Charge transfer with three strictly correlated electrons on 7 sites of a square lattice

A finite lattice model has three electrons, at most one per site. The sites are A (0,0), B (0,1), C (2,0), D (2,1), E (3,1), F (2,2), G (3,2):

  A   C
  B   D E
      F G

The Coulomb pair energy 60/r is rounded to w = 60, 42, 30, 27, 21, 20, 19, 17 at squared distances r² = 1, 2, 4, 5, 8, 9, 10, 13. For 0 ≤ x ≤ 0.95 the mean occupations are ρ = A x, B 0.8, C 0.2, D 0.3, E 0.35, F 0.4, G 0.95 − x. A plan is a mixture of configurations (lists of occupied sites) with these means, and V(x) is the least mean repulsion of any plan.

The pair energies are
   B  C  D  E  F  G
A 60 30 27 19 21 17
B    27 30 20 27 19
C       60 42 30 27
D          60 60 42
E             42 60
F                60

Lower bounds. For a potential u on the sites, let c be the least of repulsion minus summed u over the 35 configurations. Averaging over a plan gives V(x) ≥ c + Σ u_i ρ_i(x), a line of slope u_A − u_G. Each u below is optimal at the stated x, and a configuration that attains c is in brackets.
1. At x = 0, u = (0, 8, 19, 37, 45, 52, 62) has c = 98 − 114 = −16 (AFG) and Σuρ = 116.75 − 62x, so V ≥ 100.75 − 62x.
2. At x = 0.95, u = (28, 31, 4, 23, 5, 14, 0) has c = 117 − 82 = 35 (ABD) and Σuρ = 39.85 + 28x, so V ≥ 74.85 + 28x.
3. Lines 1 and 2 cross at x ≈ 0.29, where u = (23, 30, 0, 18, 26, 32, 42) has c = 96 − 95 = 1 (ABG) and Σuρ = 91.2 − 19x, so V ≥ 92.2 − 19x.
4. Lines 1 and 3 cross at x ≈ 0.20, where u = (0, 7, 19, 37, 45, 51, 61) has c = 82 − 96 = −14 (AEF) and Σuρ = 114.6 − 61x, so V ≥ 100.6 − 61x.
5. Lines 2 and 3 cross at x ≈ 0.37, where u = (23, 30, 0, 18, 5, 13, 2) has c = 99 − 58 = 41 (ABE) and Σuρ = 38.25 + 21x, so V ≥ 79.25 + 21x.
6. Lines 3 and 5 cross at x ≈ 0.32, where u = (23, 30, 0, 18, 5, 32, 21) has c = 96 − 74 = 22 (ABG) and Σuρ = 63.9 + 2x, so V ≥ 85.9 + 2x.
7. Lines 2 and 5 cross at x ≈ 0.63, where u = (24, 29, 0, 19, 3, 12, 0) has c = 99 − 56 = 43 (ABE) and Σuρ = 34.75 + 24x, so V ≥ 77.75 + 24x.
8. Lines 2 and 7 cross at x ≈ 0.73, where u = (26, 31, 2, 23, 5, 14, 0) has c = 117 − 80 = 37 (ABD) and Σuρ = 39.45 + 26x, so V ≥ 76.45 + 26x.

Upper bounds. At both ends, and wherever the highest line changes, a plan attains it:
x = 0: 0.3 BDG + 0.3 BEG + 0.2 CFG + 0.15 BFG + 0.05 BEF costs 0.3·91 + 0.3·99 + 0.2·117 + 0.15·106 + 0.05·89 = 100.75.
Lines 1 and 4, x = 0.15: 0.3 BDG + 0.2 BEF + 0.15 AFG + 0.15 BCG + 0.15 BEG + 0.05 CFG costs 0.3·91 + 0.2·89 + 0.15·98 + 0.15·73 + 0.15·99 + 0.05·117 = 91.45.
Lines 4 and 3, x = 8.4/42 = 0.2: 0.3 BDG + 0.2 BCG + 0.2 BEF + 0.15 AFG + 0.1 BEG + 0.05 AEF costs 0.3·91 + 0.2·73 + 0.2·89 + 0.15·98 + 0.1·99 + 0.05·82 = 88.4.
Lines 3 and 6, x = 6.3/21 = 0.3: 0.3 BDG + 0.2 BCG + 0.2 BEF + 0.15 AEF + 0.1 ABG + 0.05 AFG costs 0.3·91 + 0.2·73 + 0.2·89 + 0.15·82 + 0.1·96 + 0.05·98 = 86.5.
Lines 6 and 5, x = 6.65/19 = 0.35: 0.3 BDG + 0.2 AEF + 0.15 ABG + 0.15 BCG + 0.15 BEF + 0.05 BCF costs 0.3·91 + 0.2·82 + 0.15·96 + 0.15·73 + 0.15·89 + 0.05·84 = 86.6.
Lines 5 and 7, x = 1.5/3 = 0.5: 0.3 BDG + 0.2 AEF + 0.2 BCF + 0.15 ABE + 0.15 ABG costs 0.3·91 + 0.2·82 + 0.2·84 + 0.15·99 + 0.15·96 = 89.75.
Lines 7 and 8, x = 1.3/2 = 0.65: 0.3 ABE + 0.2 BCF + 0.15 ABF + 0.15 ADG + 0.15 BDG + 0.05 AEF costs 0.3·99 + 0.2·84 + 0.15·108 + 0.15·86 + 0.15·91 + 0.05·82 = 93.35.
Lines 8 and 2, x = 1.6/2 = 0.8: 0.3 ABE + 0.2 BCF + 0.15 ABD + 0.15 ABF + 0.15 ADG + 0.05 AEF costs 0.3·99 + 0.2·84 + 0.15·117 + 0.15·108 + 0.15·86 + 0.05·82 = 97.25.
x = 0.95: 0.3 ABD + 0.3 ABE + 0.15 ABF + 0.15 ACF + 0.05 AEF + 0.05 BCF costs 0.3·117 + 0.3·99 + 0.15·108 + 0.15·81 + 0.05·82 + 0.05·84 = 101.45.
Mixing neighbouring plans attains it in between, so V is exact throughout. Its greatest sag below its end-to-end chord is 14.47, and relative to that the largest gap was 26% with 2 lines, 13% with 3 or 4, 3.4% with 5, 2.7% with 6 and 1.0% with 7.

At a kink two potentials are optimal, so their difference stops a combination of counts n from fluctuating:
x | slope | in every optimal plan
0.15 | −62 → −61 | n(BFG) = 2
0.2 | −61 → −19 | n(AB) = 1
0.3 | −19 → 2 | n(EG) = 1
0.35 | 2 → 21 | n(FG) = 1
0.5 | 21 → 24 | 3n(AD) + 2n(C) + n(BF) = 4, and also n(ACD) = 1
0.65 | 24 → 26 | n(D) − n(G) = 0
0.8 | 26 → 28 | n(AC) = 1
For any bias b between −61 and −19, V(x) − bx is least at x = 0.2.